Ground-state bootstrap of an anharmonic well in a magnetic field

A spinless particle of unit mass and charge moves in ℝ², with ħ = 1, in a uniform field B = 2 across the plane. H = ½(p − A)² + V, with A = ½B(−y, x) and
  V = −2(x² + y²) − 0.1(x² + y²)² + 2x²y² + 0.25(x² + y²)³ + 0.5(x³ − 3xy²).
Bound the ground energy E₀ on both sides.

Bounds, including those on V and trial energies, are rounded outwards (lower ones down, upper ones up). Widths, growth factors and percentages come from the printed numbers, and keep two significant digits.

Expanded,
  H = 0.5p_x² + 0.5p_y² − xp_y + yp_x + 0.25x⁶ + 0.75x⁴y² + 0.75x²y⁴ + 0.25y⁶ − 0.1x⁴ + 1.8x²y² − 0.1y⁴ + 0.5x³ − 1.5xy² − 1.5x² − 1.5y².
Means are averaged over the symmetry y → −y with complex conjugation. The equations of motion are
  i[H, x] = p_x + y
  i[H, y] = p_y − x
  i[H, p_x] = p_y − 1.5x⁵ − 3x³y² − 1.5xy⁴ + 0.4x³ − 3.6xy² − 1.5x² + 1.5y² + 3x
  i[H, p_y] = −p_x − 1.5x⁴y − 3x²y³ − 1.5y⁵ − 3.6x²y + 0.4y³ + 3xy + 3y
and stationarity gives
  O = y: ⟨p_y⟩ − ⟨x⟩ = 0
  O = p_x: ⟨p_y⟩ − 1.5⟨x⁵⟩ − 3⟨x³y²⟩ − 1.5⟨xy⁴⟩ + 0.4⟨x³⟩ − 3.6⟨xy²⟩ − 1.5⟨x²⟩ + 1.5⟨y²⟩ + 3⟨x⟩ = 0
  O = xy: ⟨xp_y⟩ + ⟨yp_x⟩ − ⟨x²⟩ + ⟨y²⟩ = 0
  O = xp_x: ⟨p_x²⟩ + ⟨xp_y⟩ + ⟨yp_x⟩ − 1.5⟨x⁶⟩ − 3⟨x⁴y²⟩ − 1.5⟨x²y⁴⟩ + 0.4⟨x⁴⟩ − 3.6⟨x²y²⟩ − 1.5⟨x³⟩ + 1.5⟨xy²⟩ + 3⟨x²⟩ = 0
  O = yp_y: ⟨p_y²⟩ − ⟨xp_y⟩ − ⟨yp_x⟩ − 1.5⟨x⁴y²⟩ − 3⟨x²y⁴⟩ − 1.5⟨y⁶⟩ − 3.6⟨x²y²⟩ + 0.4⟨y⁴⟩ + 3⟨xy²⟩ + 3⟨y²⟩ = 0
No operator lowers the ground energy, so ⟨O†[H, O]⟩ ≥ 0:
  O = x − iy: −⟨xp_y⟩ + ⟨yp_x⟩ + ⟨x²⟩ + ⟨y²⟩ + 1 ≥ 0
  O = p_x + ip_y: −⟨p_x²⟩ − ⟨p_y²⟩ + 1.5⟨x⁵p_y⟩ − 1.5⟨x⁴yp_x⟩ + 3⟨x³y²p_y⟩ − 3⟨x²y³p_x⟩ + 1.5⟨xy⁴p_y⟩ − 1.5⟨y⁵p_x⟩ − 0.4⟨x³p_y⟩ − 3.6⟨x²yp_x⟩ + 3.6⟨xy²p_y⟩ + 0.4⟨y³p_x⟩ + 1.5⟨x²p_y⟩ + 3⟨xyp_x⟩ − 1.5⟨y²p_y⟩ − 3⟨xp_y⟩ + 3⟨yp_x⟩ + 4.5⟨x⁴⟩ + 9⟨x²y²⟩ + 4.5⟨y⁴⟩ + 1.2⟨x²⟩ + 1.2⟨y²⟩ − 3 ≥ 0
  O = p_x − ip_y: ⟨p_x²⟩ + ⟨p_y²⟩ − 1.5⟨x⁵p_y⟩ + 1.5⟨x⁴yp_x⟩ − 3⟨x³y²p_y⟩ + 3⟨x²y³p_x⟩ − 1.5⟨xy⁴p_y⟩ + 1.5⟨y⁵p_x⟩ + 0.4⟨x³p_y⟩ + 3.6⟨x²yp_x⟩ − 3.6⟨xy²p_y⟩ − 0.4⟨y³p_x⟩ − 1.5⟨x²p_y⟩ − 3⟨xyp_x⟩ + 1.5⟨y²p_y⟩ + 3⟨xp_y⟩ − 3⟨yp_x⟩ + 4.5⟨x⁴⟩ + 9⟨x²y²⟩ + 4.5⟨y⁴⟩ + 1.2⟨x²⟩ + 1.2⟨y²⟩ − 3 ≥ 0
  O = p_x − ix: −⟨p_x²⟩ + ⟨xp_y⟩ − ⟨yp_x⟩ − 1.5⟨x⁶⟩ − 3⟨x⁴y²⟩ − 1.5⟨x²y⁴⟩ + 4.15⟨x⁴⟩ + 0.9⟨x²y²⟩ + 0.75⟨y⁴⟩ − 1.5⟨x³⟩ + 1.5⟨xy²⟩ + 2.4⟨x²⟩ + 1.8⟨y²⟩ + 1.5⟨x⟩ − 1 ≥ 0
  O = p_y − iy: −⟨p_y²⟩ + ⟨xp_y⟩ − ⟨yp_x⟩ − 1.5⟨x⁴y²⟩ − 3⟨x²y⁴⟩ − 1.5⟨y⁶⟩ + 0.75⟨x⁴⟩ + 0.9⟨x²y²⟩ + 4.15⟨y⁴⟩ + 3⟨xy²⟩ + 1.8⟨x²⟩ + 2.4⟨y²⟩ − 1.5⟨x⟩ − 1 ≥ 0
Products of x and p are Weyl-ordered.

The lowest Landau level and V ≥ −3.855, which a sum of squares proves, give E₀ ≥ −2.855.

By themselves, squares O†O with O above weight 3 add nothing, since their leading terms can't cancel. They count in the rows that impose both ⟨O†O⟩ ≥ 0 and ⟨O†[H, O]⟩ ≥ 0. The weights are 1 for x and y and 3 for each momentum. The table has the least and greatest ⟨H⟩ that the constraints allow, for all O up to a weight, from exactly checked semidefinite duals. The width between them is relative to E₀ − min V ≈ 3.74.

constraints | free moments | lower | upper | width | seconds
squares only | 27 | −1.06 | none | — | 0.02
both, weight 3 | 27 | −1.06 | 0.65 | 0.46 | 0.08
both, weight 4 | 48 | −0.26 | 0.27 | 0.14 | 0.2
both, weight 5 | 76 | −0.165 | 0.11 | 0.074 | 0.9
both, weight 6 | 106 | −0.11708 | 0.05 | 0.045 | 3
both, weight 7 | 148 | −0.1164783 | −0.1114 | 0.0014 | 15
both, weight 8 | 202 | −0.11647409 | −0.116455 | 5.1×10⁻⁶ | 53

A trial state with 46 oscillator states a mode gives E₀ ≤ −0.11647403. With constraints left out at weight 6, each bound's distance from the opposite end of the best interval, [−0.11647409, −0.11647403], grows by the factor in brackets:

restriction | lower | upper
momenta appear in no product | −0.33 (×350) | 0.57 (×4.1)
no product of two momenta | −0.137 (×34) | 0.08 (×1.2)
no O above weight 3 mixes variables | −0.211 (×160) | 0.30 (×2.5)
⟨O†[H, O]⟩ ≥ 0 only to weight 5, stationarity kept | −0.1184 (×3.2) | 0.07 (×1.1)
⟨O†O⟩ only to weight 5 | −0.137 (×34) | 0.09 (×1.2)

With ⟨H⟩ at most the trial state's energy, the constraints bound other means, beside uncertified values.

mean of | certified at weight 6 | an optimum with squares only
L = xp_y − yp_x | [0.743, 0.778] | 1.25
x² + y² | [1.288, 1.302] | 1.71
x | [−0.781, −0.751] | −0.23
x² − y² | [0.634, 0.676] | −0.22
(x² + y²)² | [2.359, 2.391] | 3.15

The trial states (x + iy)ᵐ exp(−(x² + y²)/4v) have energies
  m = 0: 0.25/v − 3v + 1.2v² + 12v³ ≤ 0.326 at v = 0.34
  m = 1: 0.5/v − 1 − 6v + 3.6v² + 48v³ ≤ 0.440 at v = 0.27
At B = 0, weight 6 and a trial state put the ground energy in [−0.50132, −0.50092], so the diamagnetic shift is in [0.384445, 0.384846]. Keeping the zero-field state adds B²⟨x² + y²⟩/8 ≈ 0.580, which is 51% above the shift's upper bound. In other fields, at weight 6:

B | E₀ | ⟨xp_y − yp_x⟩
1 | [−0.388, −0.296] | [0.13, 0.30]
3 | [0.14, 0.44] | [0.73, 1.71]
4 | [0.44, 0.85] | [1.2, 2.5]